Weighted clusters for the SU(3) Heisenberg model on the kagome lattice with centred hexagons, J = (1, 0.5)

SU(3) spins, each with three colours, sit on the infinite kagome lattice with centred hexagons. Its 2D cell has four sites (A1 to A3, B), and A2(0,1) is A2 shifted by (0,1) cells. Each cell's twelve bonds form two symmetry classes:
class 1, J₁ = 1: A1–A2, A1–A2(0,1), A1–A3, A1–A3(−1,1), A2–A3, A2–A3(−1,0) (making a connected net)
class 2, J₂ = 0.5: A1–B, A1–B(−1,0), A2–B(−1,0), A2–B(0,−1), A3–B, A3–B(0,−1) (spokes, making a connected net)
H = Σ J Pᵢⱼ counts each bond once. Pᵢⱼ swaps two sites' colours. Bound the ground-state energy per site, e.

Bounds are rounded outwards (lower ones down, upper ones up), and a tiny safety margin can shift even round values. Unless stated otherwise, gaps and percentages come from the printed numbers.

Let p₁, p₂ be the means of ⟨P⟩ over each class. Then e = 1.5 p₁ + 0.75 p₂. The contents of Young diagrams with at most three rows show 4p₁ + 2p₂ ≥ −2 on a six-arm star (A1, A2, A3, B, A2(0,1), B(−1,0), A3(−1,1)). Multiplying by 0.375 gives e ≥ −0.7500.

Any state bounds e from above. These repeat a unit along the given cell vectors, perhaps with commuting or disjoint gates on top, so that interval arithmetic can evaluate them on the infinite lattice.
optimized unit | repeated by | e ≤
twelve unentangled spins | (1,1) (1,−2) | 10⁻⁶
one 10-site and one 6-site cluster | (2,−2) (1,1) | −0.3648
two 10-site and four 1-site clusters joined by eight 3-site gates | (3,−3) (1,1) | −0.4441

For Anderson's cluster bound, spread one cell's total couplings, 6 for p₁ and 3 for p₂, over the matching terms in a cluster, to make an operator W. Averaged over its symmetry copies, ⟨W⟩ = 4e in the ground state, so e ≥ λ/4 for its lowest eigenvalue λ. The weights can be tuned, and other terms added with weights that cancel over equivalent places, since neither changes that average. These are five of 38 clusters tried with tuned weights, each the best trade-off of bound and simplicity in its size range, except III, picked as a weaker contrast:
I, A1 with four of its six neighbours: A1, A2, A3, B(−1,0), A3(−1,1)
II, A1 with its six neighbours: A1, B, B(−1,0), A2, A3, A2(0,1), A3(−1,1)
III, B with its six neighbours: B, A1, A3, A1(1,0), A2(1,0), A2(0,1), A3(0,1)
IV, A1 with its six neighbours and two further sites: A1, B, B(−1,0), A2, A3, A2(0,1), A3(−1,1), B(0,−1), B(−1,1)
V, A1 with its six neighbours and four further sites: A1, B, B(−1,0), A2, A3, A2(0,1), A3(−1,1), A2(1,0), A3(−1,0), A3(0,1), A2(−1,1)

The table has certified lower bounds on e, with the number of free weights in brackets. The gap is from a row's best bound to the best trial state's energy, relative to 1.1941, that state's depth below the infinite-temperature energy 0.75.
cluster | sites | bonds by class | equal weights | tuned weights | added pair terms | added three-site terms | gap | seconds
I | 5 | 4+3 | −1.2543 | −1.1251 (5) | none free | −1.1251 (7) | 57% | <0.1
II | 7 | 6+6 | −0.9664 | −0.7501 (2) | none free | −0.7501 (3) | 26% | 0.2
III | 7 | 6+6 | −0.9262 | none free | none free | none free | 40% | <0.1
IV | 9 | 6+10 | −1.0016 | −0.7501 (3) | −0.7501 (5) | −0.7501 (11) | 26% | 0.9
V | 11 | 10+10 | −0.9563 | −0.7396 (4) | −0.7367 (7) | not run | 25% | 8
On V, tuned weights close 42% of the gap from −0.9563 and added pair terms 0.57%.

Number the sites of V from 1 to 11. Each row's terms share its weight evenly.
for | terms | equal weight | mean in a ground state of that W | tuned weight
p₁ | 1–4, 1–5, 1–6, 1–7 | 2.4 | −0.414 | 5.5
p₁ | 4–5, 6–7 | 1.2 | −0.229 | 0.1
p₁ | 4–9, 5–8, 6–10, 7–11 | 2.4 | −0.730 | 0.4
p₂ | 1–2, 1–3 | 0.6 | 0.471 | 2.5
p₂ | 2–5, 2–6, 3–4, 3–7 | 1.2 | −0.357 | 0.2
p₂ | 2–8, 2–10, 3–9, 3–11 | 1.2 | −0.551 | 0.3
Equal weights let p₂ be −0.551 on 2–8 but 0.471 on the equivalent 1–2. Tuning gives these two terms the weights 0.075 and 1.3, and both means become −0.268 in a mixture of the tuned W's lowest states. For the Young diagrams [5,3,3], [4,4,3], [5,4,2], [5,5,1], [6,3,2], W's lowest levels are −2.9588, −2.9567, −2.9139, −2.8322, −2.8113, and no other sector goes below the least of them. With these rounded weights, interval Cholesky factorization proves W ≥ −2.9589, so e ≥ −0.7398. The table's −0.7396 comes from a separate certificate, with the weights tuned to seven decimals.

That optimum still tells apart operators that the lattice makes equivalent. Added terms equalize the sets (a) and (b) in turn.
set | added terms | mean just before its turn | weight
(a) | P on 4–6, 5–7 | 0.255 | 0.15
(a) | P on 4–8, 5–9, 6–11, 7–10 | 0.058 | −0.15
(b) | P on 1–8, 1–9, 1–10, 1–11 | 0.740 | −0.14
(b) | P on 4–7, 5–6 | 0.812 | 0.15
(b) | P on 8–10, 9–11 | 0.738 | −0.01
The six earlier weights are now 5.43, 0.18, 0.39, 2.47, 0.22, 0.31. With this rounding, W ≥ −2.9467, so e ≥ −0.7367, a gain of 0.0031. With unrounded weights, the two steps bring 55% and 45% of the gain.

So −0.7367 ≤ e ≤ −0.4441, which is 0.4441 to 0.7367 below the unentangled state's 0.
uncertified mean | optimum of cluster V | best trial state | difference × coefficient in e
p₁ | −0.3613 | −0.2981 | 0.0948
p₂ | −0.2596 | 0.0041 | 0.1978
The last column adds up to 0.2926, which is cluster V's gap.

Retuning cluster II, without added terms, at other values of J₂ gives these bounds, beside its uncertified means:
J₂ | e ≥ | p₁ | p₂
−0.1 | −0.8263 | −0.50 | 0.52
0.1 | −0.7188 | −0.50 | 0.17
0.3 | −0.6977 | −0.45 | −0.04
0.7 | −0.8772 | −0.26 | −0.47
0.9 | −1.0213 | −0.24 | −0.49
1.3 | −1.3166 | −0.24 | −0.49
Used as a trial state at another J₂, the original ground state has energy e + (1.5 p₂)(J₂ − 0.5), which can't be below that row's bound. Since e ≤ −0.4441, J₂ = 1.3 gives p₂ ≥ (−1.3166 + 0.4441)/1.2 ≥ −0.728 and J₂ = −0.1 gives p₂ ≤ (−0.8263 + 0.4441)/(−0.9) ≤ 0.425.